Magnetization steps of spins 1 on a 7-site fragment of the honeycomb lattice

All 7 sites have spin s = 1. H = Σ J Sᵢ·Sⱼ over 6 bonds:
J = 1 on 1–2, 2–3, 2–4, 4–5, 5–6, 5–7
Bound the lowest energy E(S) of each total spin. With M the total Sᶻ, which M are provably the ground state's in H − hM?

Bounds on E(S) are rounded outwards (lower ones down, upper ones up), and the largest ε is rounded up. Gaps, steps and percentages come from the printed numbers.

The polarized state has E(7) = 6×1 = 6. A magnon Σ uᵢS⁻ᵢ lowers this by ε if εuᵢ = Σⱼ J sⱼ(uᵢ − uⱼ). Here Σⱼ J sⱼ is 1 on {1,3,6,7}, 3 on {2,5} and 2 on {4}, which leads to ε(ε − 1)²(ε² − 4ε + 1)(ε² − 6ε + 7) = 0. The largest ε is the top root of ε² − 6ε + 7, just under 4.4143. With each spin split into 2s spins 1/2, magnons are bosons whose hard cores and SᶻSᶻ repulsion (J > 0) only raise the energy, so E(7 − k) ≥ 6 − 4.4143k, and ε is the saturation field.

For S = 4, split H − 2.4M into solvable pieces, whose minima add up to a lower bound. S(A) sums the spins on the sites A, and a ⊗ b → c gives the sizes of two spins and of their sum. M′ is a piece's own M:
  0.6 S₂·S(1,3) − 1.2M′ is least at 1 ⊗ 2 → 1: 0.6×(−3) − 1.2×1 = −3; likewise S₅·S(6,7)
  0.4 S₂·S(1,3,4) − 1.2M′ is least at 1 ⊗ 3 → 2: 0.4×(−4) − 1.2×2 = −4; likewise S₅·S(4,6,7)
  0.6 S₄·S(2,5) is least at 1 ⊗ 2 → 1: 0.6×(−3) = −1.8
Bonds in several pieces get their full J: 0.6 + 0.4 = 1 on 1–2, 2–4 (and bonds equivalent by symmetry). The pieces' fields total 2×1.2 = 2.4 on every site. The sum is −2×3 − 2×4 − 1.8 = −15.8, so at M = S, E(S) ≥ −15.8 + 2.4S.

A moment bound minimizes ⟨H⟩ requiring only ⟨O†O⟩ ≥ 0 for spin polynomials O of a given degree (at degree 3, scalars and vectors on connected sites), and that S² acts as S(S+1) in the moments used. From degree 2 it also uses two facts about a sector's lowest state: ⟨[H, Sᵢ·Sⱼ×Sₖ]⟩ = 0, and ⟨[O, [H, O]]⟩ ≥ 0 for O = Σ c Sᵢ·Sⱼ. At S = 4 the sizes are 7 (<0.1 s), 61 (<0.1 s) and 115 (0.1 s) moments. Certified bounds on E(S), with the pieces retuned for each S:
S | multiplets | magnons ≥ | pieces ≥ | degree 1 ≥ | degree 2 ≥ | degree 3 ≥ | trial ≤
6 | 6 | 1.585 | 1.200 | −5.009 | 1.462 | 1.585 | 1.586
5 | 21 | −2.829 | −3.200 | −8.522 | −2.324 | −2.201 | −2.189
4 | 49 | −7.243 | −6.200 | −11.423 | −5.445 | −5.298 | −5.279
3 | 84 | −11.658 | −8.000 | −11.533 | −7.904 | −7.891 | −7.889
2 | 105 | −16.072 | −8.000 | −10.884 | −7.562 | −7.522 | −7.505
1 | 91 | −20.486 | −8.000 | −10.164 | −7.179 | −7.109 | −7.086
0 | 36 | −24.901 | −8.000 | −9.054 | −6.664 | −6.602 | −6.600

Relative to the spectrum's width, about 6 + 7.889 = 13.889, the worst gaps to the trial energies are 132% for magnons (at S = 0), 10% for pieces (at S = 0), 47% for degree 1 (at S = 6), 1.2% for degree 2 (at S = 4) and 0.17% for degree 3 (at S = 1).

M = S is lowest wherever its trial energy − hS is below the lower bound − hS′ of every other spin S′. That proves these steps below saturation:
  M = 3 between h = 0 and −5.298 + 7.889 = 2.591
  M = 4 between h = −5.279 + 7.891 = 2.612 and −2.201 + 5.279 = 3.078
  M = 5 between h = −2.189 + 5.298 = 3.109 and 1.585 + 2.189 = 3.774
  M = 6 between h = 1.586 + 2.201 = 3.787 and 6 − 1.586 = 4.414
The widest of these, at 3/7 of the full M, spans 59% of the saturation field. With the upper and lower bounds swapped, the same test shows that S = 0, 1 and 2 are never lowest at any h ≥ 0. The graph is bipartite, so Lieb–Mattis gives S = 3 at h = 0 without any numerics.